An electron in a nanocrystal of tetrahedral symmetry with 24 facets

In nm, the crystal is cut out by x + y ≤ 5 and 2x + y + z ≤ 6, with their images under permutations of x, y and z and changes of two signs. Bound the lowest eigenvalue λ of the continuum −∇² with hard walls, and the confinement energy 38.1λ/m meV for an effective mass of m = 0.1 electron masses.

Bounds are rounded outwards (lower ones down, upper ones up). Gaps, percentages and energies in meV come from the printed bounds.

facet | copies | corners | area | distance from (0, 0, 0) | copies×area/distance
x + y = 5 | 12 | (5/2, 5/2, −5/2), (2, 3, −2), (5/2, 5/2, −3/2), (3, 2, −2) | √2/2 | 5√2/2 | 12/5
2x + y + z = 6 | 12 | (3, 2, −2), (5/2, 5/2, −3/2), (3/2, 3/2, 3/2), (5/2, −3/2, 5/2), (3, −2, 2) | 4√6 | √6 | 48

The volume is 10 + 96 = 106, and a ball of that volume has a lower level (Faber–Krahn), so λ ≥ 1.145. A trial state that is constant on scaled copies of the surface gives λ ≤ π²Σ(area/distance)/(3×volume) ≈ π²×50.400/(3×106.00), at most 1.565.

The section at height z or −z has the area S = 24 − 4z²/3 for 0 ≤ z ≤ 3/2, 9 + 20z − 8z² for 3/2 ≤ z ≤ 2, 9 + 20z − 8z² for 2 ≤ z ≤ 5/2 and 84 − 40z + 4z² for 5/2 ≤ z ≤ 3. By Faber–Krahn in the plane it costs at least V = (2.4048255…)²π/S, so the lowest level of −f″ + Vf is a lower bound. With each slab's least V, integrate −f″ + Vf = 1.09f downwards from f(3) = 0:

down to z | largest S | V ≥ | −f′/f
2.8 | 3.360 | 5.40 | 5.28
2.6 | 7.040 | 2.58 | 2.74
2.4 | 10.92 | 1.66 | 1.85
2.2 | 14.28 | 1.27 | 1.38
2 | 17.00 | 1.06 | 1.07
1.8 | 19.08 | 0.952 | 0.861
1.6 | 20.52 | 0.885 | 0.699
1.4 | 21.39 | 0.849 | 0.571
1.2 | 22.08 | 0.822 | 0.464
1 | 22.67 | 0.801 | 0.371
0.8 | 23.15 | 0.784 | 0.288
0.6 | 23.52 | 0.772 | 0.212
0.4 | 23.79 | 0.763 | 0.141
0.2 | 23.95 | 0.758 | 0.072
0 | 24.00 | 0.757 | 0.0048

With no node and f still growing at the middle, λ ≥ 1.09. Among states even under x ↔ y and x ↔ −y, Liu's Crouzeix–Raviart bound (10700 faces) puts the first two levels above 1.20 and 2.2. Given the second, Lehmann–Goerisch turns each Ritz upper bound into a lower one, here with polynomials on 90 tetrahedra:

degree | functions | lower | upper | gap/upper | time
2 | 110 | 1.255 | 1.353 | 7.2% | 20 ms
3 | 381 | 1.3100 | 1.3138 | 0.29% | 60 ms
4 | 916 | 1.31198 | 1.31252 | 0.041% | 0.2 s
6 | 3138 | 1.312294 | 1.312372 | 0.0059% | 0.9 s

With 1.312294 ≤ λ ≤ 1.312372, the energy is 499.984 to 500.014 meV, of which Faber–Krahn proves 87% and the slices 83%. The lowest level that is odd under x ↔ y lies in [2.5650, 2.5679], by the same method, so it is 477.2 to 478.4 meV higher.